Moment hierarchy for the spin-1 Heisenberg model on an eight-coordinated trigonal net, J = (1, 1)

Spins 1 sit on an infinite eight-coordinated trigonal net. Its 3D cell has three sites (A1 to A3), and A2(−1,0,0) is A2 shifted by (−1,0,0) cells. Each cell's twelve bonds form two symmetry classes:
class 1, J₁ = 1: A1–A2(−1,0,0), A1–A2(1,−1,1), A1–A3, A1–A3(−1,−1,0), A2–A3(−1,0,0), A2–A3(0,0,−1) (making separate nets)
class 2, J₂ = 1: A1–A2, A1–A2(0,−1,1), A1–A3(−1,0,0), A1–A3(0,−1,0), A2–A3, A2–A3(−1,0,−1) (making a connected net)
H = Σ J Sᵢ·Sⱼ counts each bond once, with ħ = 1. Bound the ground-state energy per site, e.

Bounds and proved ranges are rounded outwards (lower ends down, upper ends up), and a tiny safety margin can shift even round values. Gaps and percentages come from the printed numbers.

Let c₁, c₂ be the means of ⟨S·S⟩ over each class. Then e = 2c₁ + 2c₂. Squares give a first bound. Their four-spin terms cancel by S×S = iS, and an unbonded pair is given its extreme S·S.
Let S be A1's spin, and L₁ the sum over A2(−1,0,0), A2(1,−1,1), A3, A3(−1,−1,0) and L₂ the sum over A2, A2(0,−1,1), A3(−1,0,0), A3(0,−1,0). For U = −7.3 S − L₁ − 0.92 L₂ + iS×(L₁ + 0.92 L₂) and V = 7.3 + S·(L₁ + 0.92 L₂),
  0 ≤ U†·U + V² = 159.87 + 40.8 S·L₁ + 37.7568 S·L₂ + 3L₁² + 5.52 L₁·L₂ + 2.5392 L₂².
On average S·L₁ = 4c₁, S·L₂ = 4c₂, L₁² ≤ 20, L₁·L₂ ≤ 12 + 4c₂ and L₂² ≤ 16 + 4c₁, so 173.3568 c₁ + 173.1072 c₂ ≥ −326.7372.
Multiplying by 0.01154 gives e ≥ −3.77055 + R, with the remainder R = −0.00054 c₁ + 0.00235 c₂ (rounded away from zero). Since c₁ ≤ 1 and c₂ ≥ −2, R ≥ −0.00524. So e ≥ −3.7758.

Any state bounds e from above. These repeat a unit along the given cell vectors, perhaps with commuting or disjoint gates on top, so that interval arithmetic can evaluate them on the infinite lattice.
optimized unit | repeated by | e ≤
21 unentangled spins | (2,−1,1) (1,−1,−1) (0,2,−1) | −2.1301
21 spins with 84 commuting gates exp(−iθSᶻSᶻ), one a bond, in local axes | (2,−1,1) (1,−1,−1) (0,2,−1) | −2.3705
two 10-site and one 1-site cluster | (2,−1,1) (1,−1,−1) (0,2,−1) | −2.2560
two 10-site and one 1-site cluster joined by seven 3-site gates | (2,−1,1) (1,−1,−1) (0,2,−1) | −2.3284

The matrix ⟨P†Q⟩ over any list of operators is positive semidefinite in every state. A ground state averaged over symmetries keeps its energy, so entries can be equated under translations and 12 point operations, and many vanish or coincide by spin symmetries and time reversal. Optimizing over the remaining entries, or moments, is a semidefinite program, whose dual certificate is verified in interval arithmetic. The list is centred on A1, with 1 included, and reach is the sum of an operator's sites' distances from the centre, in bonds. For example, with A1, A3, A2 as sites 0 to 2, the matrix's real part, summed over components, includes
P \ Q | S₀ | S₁ | S₂ | iS₀×S₁ | iS₀×S₂
S₀ | 2 | c₁ | c₂ | −c₁ | −c₂
S₁ | c₁ | 2 | c₂ | c₁ | 0
S₂ | c₂ | c₂ | 2 | 0 | c₂
iS₀×S₁ | −c₁ | c₁ | 0 | 4 − c₁ − ⟨(S₀·S₁)²⟩ | 2c₂ − Re⟨(S₀·S₁)(S₀·S₂)⟩
iS₀×S₂ | −c₂ | 0 | c₂ | 2c₂ − Re⟨(S₀·S₁)(S₀·S₂)⟩ | 4 − c₂ − ⟨(S₀·S₂)²⟩

rung | operators added (how many) | moments | e ≥ | relative gap to −2.3705 | uncertified c₁, c₂ | seconds
1 | Sᵢ to reach 1 (9) | 9 | −4.5001 | 90% | −1.75, −0.50 | <0.1
2 | Sᵢ to reach 2 (39) | 52 | −4.5001 | 90% | −1.75, −0.50 | <0.1
3 | Sᵢ·Sⱼ on bonds to reach 2 (14) | 78 | −4.5001 | 90% | −1.75, −0.50 | <0.1
4 | Sᵢ×Sⱼ on bonds to reach 2 (14) | 103 | −2.8938 | 22% | −1.03, −0.41 | <0.1
5 | rank-2 SᵢSⱼ on bonds to reach 2 (14) | 103 | −2.8938 | 22% | −1.03, −0.41 | <0.1
6 | products of spins two steps apart to reach 2 (156) | 845 | −2.8129 | 19% | −1.02, −0.39 | 0.9
7 | three-spin products to reach 2 (112) | 1094 | −2.7887 | 18% | −1.01, −0.38 | 2
8 | Sᵢ to reach 3 (113); Sᵢ·Sⱼ on bonds to reach 4 (90); Sᵢ×Sⱼ on bonds to reach 4 (90); rank-2 SᵢSⱼ on bonds to reach 4 (90) | 4168 | −2.7092 | 14% | −0.98, −0.37 | 24
Rank 2 is the symmetric traceless part of the tensor product, and pairs two steps apart get all three products. Three-spin products live on connected triples, as Sᵢ(Sⱼ·Sₖ) and Sᵢ·(Sⱼ×Sₖ). The levels of a four-arm star require 4c₁ ≥ −5, but rungs 1, 2 and 3 have −7.00, −7.00 and −7.00. Rung 4 has −4.12.

Starting from rung 7's −2.7887, each group of operators is either dropped or extended by one shell, and the extensions' gains were used to choose rung 8:
operators | e ≥ if dropped | next reach (how many) | moments | e ≥ if extended
Sᵢ | −2.8869 | 3 (113) | 2566 | −2.7410
Sᵢ·Sⱼ on bonds | −2.8031 | 3 (58) | 1473 | −2.7799
Sᵢ×Sⱼ on bonds | −2.8547 | 3 (58) | 1838 | −2.7340
rank-2 SᵢSⱼ on bonds | −2.7887 | 3 (58) | 2182 | −2.7887
products of spins two steps apart | −2.8603 | 3 (348) | 2915 | −2.7644
three-spin products | −2.8129 | not run | – | –
Dropping Sᵢ costs most, 0.0982 or 23% of that rung's gap. Of the extensions that were run, that of Sᵢ×Sⱼ on bonds gains most, 0.0547 or 13% of that rung's gap.

Rung 8 raises the −3.7758 worked out above to −2.7092, with a separate certificate that isn't printed. So −2.7092 ≤ e ≤ −2.3705, which is 0.2404 to 0.5791 below the unentangled state's −2.1301. Minimizing and maximizing a mean under rung 7 and e ≤ −2.3705 bounds it too.
symmetry-averaged mean | rung 8, uncertified | best trial state | proved range
c₁ | −0.980 | −0.869 | −1.201 to −0.389
c₂ | −0.374 | −0.317 | −0.797 to 0.015
S·S on A1–A1(1,0,0) (2 steps) | 0.688 | not run | ≥ −0.222
S·S on A1–A2(0,−1,0) (2 steps) | 0.763 | not run | ≥ −0.583
S·S on A1–A1(0,0,1) (3 steps) | −0.164 | not run | ≥ −1.616
S·S on A1–A1(1,0,1) (3 steps) | −0.632 | not run | ≥ −1.680
S·S on A1–A2(2,0,0) (4 steps) | 0.786 | not run | not run

At other values of J₂, rung 7 and a state with commuting gates, its repeating unit and angles chosen afresh for each row, give these bounds, beside the rung's uncertified means:
J₂ | e ≥ | e ≤ | relative gap | c₁ | c₂ | S·S on A1–A1(1,0,0)
0.25 | −2.4269 | −2.2688 | 7.0% | −1.19 | −0.10 | 0.25
0.5 | −2.5015 | −2.2811 | 9.7% | −1.15 | −0.19 | 0.44
0.75 | −2.6213 | −2.2976 | 14% | −1.10 | −0.29 | 0.60
1.25 | −3.0070 | −2.5467 | 18% | −0.89 | −0.49 | 0.83
1.5 | −3.2801 | −2.8389 | 16% | −0.74 | −0.60 | 0.89
2 | −3.9661 | −3.4371 | 15% | −0.45 | −0.77 | 0.84